A conformal image of the disc, of degree 6

The region is the image of |z| < 1 under f = z + z²/2 + z³/3 + z⁴/4 + z⁵/5 + z⁶/8. Bound the lowest eigenvalue λ of the continuum −∇² with a hard wall.

Bounds are rounded outwards (lower ones down, upper ones up). Gaps and percentages come from the printed bounds.

Here f′ = 1 + z + z² + z³ + z⁴ + 3z⁵/4. As (1 − z)f′ = 1 − z⁵/4 − 3z⁶/4 has a positive real part, f is close-to-convex and so one-to-one (Kaplan). Pulled back to the disc, with z = r exp(iθ), the problem is −∇²ψ = λ|f′|²ψ. The area is π(1 + 1/2 + 1/3 + 1/4 + 1/5 + 3/32) ≤ 2.37709π, so with j = 2.4048255…, Faber–Krahn gives λ ≥ j²/2.37709 ≥ 2.432. The trial state 1 − r² gives λ ≤ 1/(1/6 + 1/24 + 1/60 + 1/120 + 1/210 + 3/1792) ≤ 4.171. The torsion function solves −∇²w₁ = |f′|² term by term:

source | term of w₁ | ∫source×w₁/π
1 | (1 − r²)/4 | 569/2688
r² | (1 − r⁴)/16 | 0.075870
r⁴ | (1 − r⁶)/36 | 0.039724
r⁶ | (1 − r⁸)/64 | 0.024612
r⁸ | (1 − r¹⁰)/100 | 0.016803
9r¹⁰/16 | (1 − r¹²)/256 | 0.006876
2r × cos θ | (r − r³)/4 × cos θ | 59/672
2r³ × cos θ | (r − r⁵)/12 × cos θ | 373/8064
2r⁵ × cos θ | (r − r⁷)/24 × cos θ | 29/1008
2r⁷ × cos θ | (r − r⁹)/40 × cos θ | 0.019692
3r⁹/2 × cos θ | (r − r¹¹)/80 × cos θ | 0.010765
2r² × cos 2θ | (r² − r⁴)/6 × cos 2θ | 31/1008
2r⁴ × cos 2θ | (r² − r⁶)/16 × cos 2θ | 0.019066
2r⁶ × cos 2θ | (r² − r⁸)/30 × cos 2θ | 41/3150
3r⁸/2 × cos 2θ | (r² − r¹⁰)/64 × cos 2θ | 0.007099
2r³ × cos 3θ | (r³ − r⁵)/8 × cos 3θ | 17/1344
2r⁵ × cos 3θ | (r³ − r⁷)/20 × cos 3θ | 0.008586
3r⁷/2 × cos 3θ | (r³ − r⁹)/48 × cos 3θ | 0.004663
2r⁴ × cos 4θ | (r⁴ − r⁶)/10 × cos 4θ | 43/8400
3r⁶/2 × cos 4θ | (r⁴ − r⁸)/32 × cos 4θ | 0.002762
3r⁵/2 × cos 5θ | (r⁵ − r⁷)/16 × cos 5θ | 1/896

The last column adds up to m₁ ≤ 0.67368. The disc with the same torsional rigidity πm₁ has a lower level (Kohler-Jobin), so λ ≥ j²/√(8m₁) ≥ 2.4911. Iterate −∇²wₙ₊₁ = |f′|²wₙ exactly, with mₙ = ∫|f′|²wₙ/π and m₀ = area/π. Then wₙ has the energy m₂ₙ₋₁/m₂ₙ, an upper bound, and the variance m₂ₙ₋₂/m₂ₙ − (m₂ₙ₋₁/m₂ₙ)². From below, Payne–Rayner's (∫ψ)² ≥ (4π/λ)∫ψ² gives λ²ⁿ⁺¹ ≥ 4/m₂ₙ, and Temple can use λ₂ ≥ 4.86, twice Faber–Krahn's bound (Krahn–Szegő).

n | m₂ₙ₋₁ | m₂ₙ | variance | Payne–Rayner | Temple | upper | Temple's gap/upper | time so far
1 | 0.673677 | 0.257790 | 2.392 | 2.4942 | 1.548 | 2.614 | 41% | 4 ms
2 | 0.101919 | 0.0405109 | 0.034 | 2.5055 | 2.501 | 2.516 | 0.60% | 20 ms
3 | 0.0161181 | 0.00641411 | 0.0012 | 2.5076 | 2.51240 | 2.51292 | 0.021% | 70 ms

The best mixtures of the first two, three and four iterates put λ in [2.5063, 2.5133], [2.512779, 2.512799] and [2.512797, 2.512798]. Against the last upper bound, Faber–Krahn is 3.2% too low, and Kohler-Jobin 0.86%.